Weighted clusters for the spin-1/2 Heisenberg model on a modulated square lattice, J = (−0.4, 1)

Spins 1/2 sit on an infinite square lattice with a periodic pattern of couplings. Its 2D cell has three sites (A1, A2, B), and A2(−1,0) is A2 shifted by (−1,0) cells. Each cell's six bonds form two symmetry classes:
class 1, J₁ = −0.4: A1–A2, A1–A2(−1,0) (making chains)
class 2, J₂ = 1: A1–B(0,1), A1–B(−1,1), A2–B, A2–B(1,0) (making one-dimensional strands)
H = Σ J Sᵢ·Sⱼ counts each bond once, with ħ = 1. Bound the ground-state energy per site, e.

Bounds are rounded outwards (lower ones down, upper ones up). Gaps and percentages come from the printed numbers.

Let c₁, c₂ be the means of ⟨S·S⟩ over each class. Then e = −(4/15)c₁ + (4/3)c₂. Adding angular momenta shows −c₁ ≥ −1/4 on a bond and 4c₂ ≥ −3/2 on a four-arm star (B, A2, A1(0,−1), A2(−1,0), A1(1,−1)). Multiplying by 4/15 and 1/3 and summing gives e ≥ −0.5667.

Any state bounds e from above. These repeat a unit along the given cell vectors, perhaps with commuting or disjoint gates on top, so that interval arithmetic can evaluate them on the infinite lattice.
optimized unit | repeated by | e ≤
three unentangled spins | (1,0) (0,1) | −0.4 + 10⁻⁶
three spins with 6 commuting gates exp(−iθSᶻSᶻ), one a bond, in local axes | (1,0) (0,1) | −0.5140
one 15-site cluster | (4,1) (1,−1) | −0.5167
one 15-site cluster joined by one 4-site gate | (4,1) (1,−1) | −0.5290

For Anderson's cluster bound, spread one cell's total couplings, −0.8 for c₁ and 4 for c₂, over the matching terms in a cluster, to make an operator W. Averaged over its symmetry copies, ⟨W⟩ = 3e in the ground state, so e ≥ λ/3 for its lowest eigenvalue λ. The weights can be tuned, and other terms added with weights that cancel over equivalent places, since neither changes that average. These are six of 50 clusters tried with tuned weights, each the best trade-off of bound and simplicity in its size range, except V, picked as a weaker contrast:
I, a class-2 bond with three of its six neighbours: A1, B(0,1), A1(1,0), A2(−1,1), A2(−1,0)
II, B with its four neighbours and three further sites: B, A1(0,−1), A1(1,−1), A2(−1,0), A2, A1, A2(0,−1), B(−1,0)
III, a class-2 square with seven of its eight neighbours: A1, B(0,1), A2(−1,1), B(−1,1), A1(−1,0), A2(−1,0), A1(−1,1), A2(−2,1), A1(0,1), A2(0,1), A1(1,0)
IV, a class-2 square with its eight neighbours: A1, B(0,1), A2(−1,1), B(−1,1), A1(1,0), A1(−1,0), A2(0,1), A2(−2,1), A2, A1(0,1), A2(−1,0), A1(−1,1)
V, B with its four neighbours and eight further sites: B, A2, A1(0,−1), A2(−1,0), A1(1,−1), A1, A2(0,−1), B(1,0), B(−1,0), A1(1,0), A1(−1,0), A2(1,−1), A2(−1,−1)
VI, a class-2 square with its eight neighbours and two further sites: A1, B(0,1), A2(−1,1), B(−1,1), A1(1,0), A1(−1,0), A2(0,1), A2(−2,1), B(1,1), B(−2,1), A2, A1(0,1), A2(−1,0), A1(−1,1)

The table has certified lower bounds on e, with the number of free weights in brackets. The gap is from a row's best bound to the best trial state's energy, relative to that energy's magnitude, 0.5290.
cluster | sites | bonds by class | equal weights | tuned weights | added pair terms | added four-site terms | gap | seconds
I | 5 | 1+3 | −0.6139 | −0.6129 (2) | none free | none free | 16% | <0.1
II | 8 | 4+6 | −0.5911 | −0.5580 (3) | −0.5580 (5) | −0.5579 (29) | 5.5% | 0.2
III | 11 | 6+8 | −0.5512 | −0.5443 (12) | −0.5435 (39) | not run | 2.7% | 7
IV | 12 | 8+8 | −0.5509 | −0.5434 (2) | −0.5430 (5) | −0.5427 (29) | 2.6% | 2
V | 13 | 8+8 | −0.6019 | −0.5550 (2) | −0.5470 (7) | not run | 3.4% | 1
VI | 14 | 8+12 | −0.5829 | −0.5432 (3) | −0.5406 (9) | not run | 2.2% | 2
On VI, tuned weights close 74% of the gap from −0.5829 and added pair terms 4.8%. The 12 sites of IV beat the 13 of V by 0.0043.

Number the sites of IV from 1 to 12. Each row's terms share its weight evenly.
for | terms | equal weight | mean in a ground state of that W | tuned weight
c₁ | 1–9, 1–11, 3–10, 3–12 | −0.4 | 0.216 | −1.3
c₁ | 5–9, 6–11, 7–10, 8–12 | −0.4 | 0.227 | 0.5
c₂ | 1–2, 1–4, 2–3, 3–4 | 2 | −0.346 | 2.37
c₂ | 2–5, 2–7, 4–6, 4–8 | 2 | −0.392 | 1.63
Equal weights let c₂ be −0.392 on 2–5 but −0.346 on the equivalent 1–2. Tuning gives these two terms the weights 0.41 and 0.59, and both means become −0.365 in a mixture of the tuned W's lowest states. For total Sᶻ = 0, 1, 2, 3, 4, W's lowest levels are −1.6308, −1.6301, −1.6301, −1.6301, −1.6301, and no other sector goes below the least of them. With these rounded weights, interval Cholesky factorization proves W ≥ −1.6308, so e ≥ −0.5436. The table's −0.5434 comes from a separate certificate, with the weights tuned to seven decimals.

That optimum still tells apart operators that the lattice makes equivalent. Added terms equalize the set below, the best of up to four tried, using one of the three further free weights.
added terms | mean beforehand | weight
S·S on 1–10, 1–12, 3–9, 3–11 | 0.208 | −0.436
S·S on 5–10, 6–12, 7–9, 8–11 | 0.227 | 0.436
The four earlier weights are now −0.893, 0.093, 2.396, 1.604. With this rounding, W ≥ −1.6293, so e ≥ −0.5431, a gain of 0.0005. The table's −0.5430 comes from a separate certificate, with all five free weights tuned to seven decimals.

The best lower bound is the table's entry for VI with added pair terms, whose certificate isn't printed. So −0.5406 ≤ e ≤ −0.5290, which is 0.1290 to 0.1406 below the unentangled state's −0.4. Quantum Monte Carlo on 924 sites at temperature 1/40 gives an uncertified −0.5320 ± 0.0001, 74% of the way from the lower bound to the upper.
uncertified mean | optimum of cluster VI | best trial state | difference × coefficient in e
c₁ | 0.2097 | 0.1803 | 0.0078
c₂ | −0.3634 | −0.3608 | 0.0035
The last column adds up to 0.0113, which differs from cluster VI's gap of 0.0116 owing to rounding.

Retuning cluster IV, without added terms, at other values of J₁ gives these bounds, beside its uncertified means:
J₁ | e ≥ | c₁ | c₂
−1 | −0.6312 | 0.23 | −0.36
−0.8 | −0.6013 | 0.22 | −0.36
−0.6 | −0.5720 | 0.22 | −0.36
−0.2 | −0.5159 | 0.20 | −0.37
0 | −0.4921 | 0.00 | −0.37
0.4 | −0.5799 | −0.35 | −0.37
Used as a trial state at another J₁, the original ground state has energy e + ((2/3)c₁)(J₁ + 0.4), which can't be below that row's bound. Since e ≤ −0.5290, J₁ = 0 gives c₁ ≥ (−0.4921 + 0.5290)/(4/15) ≥ 0.138.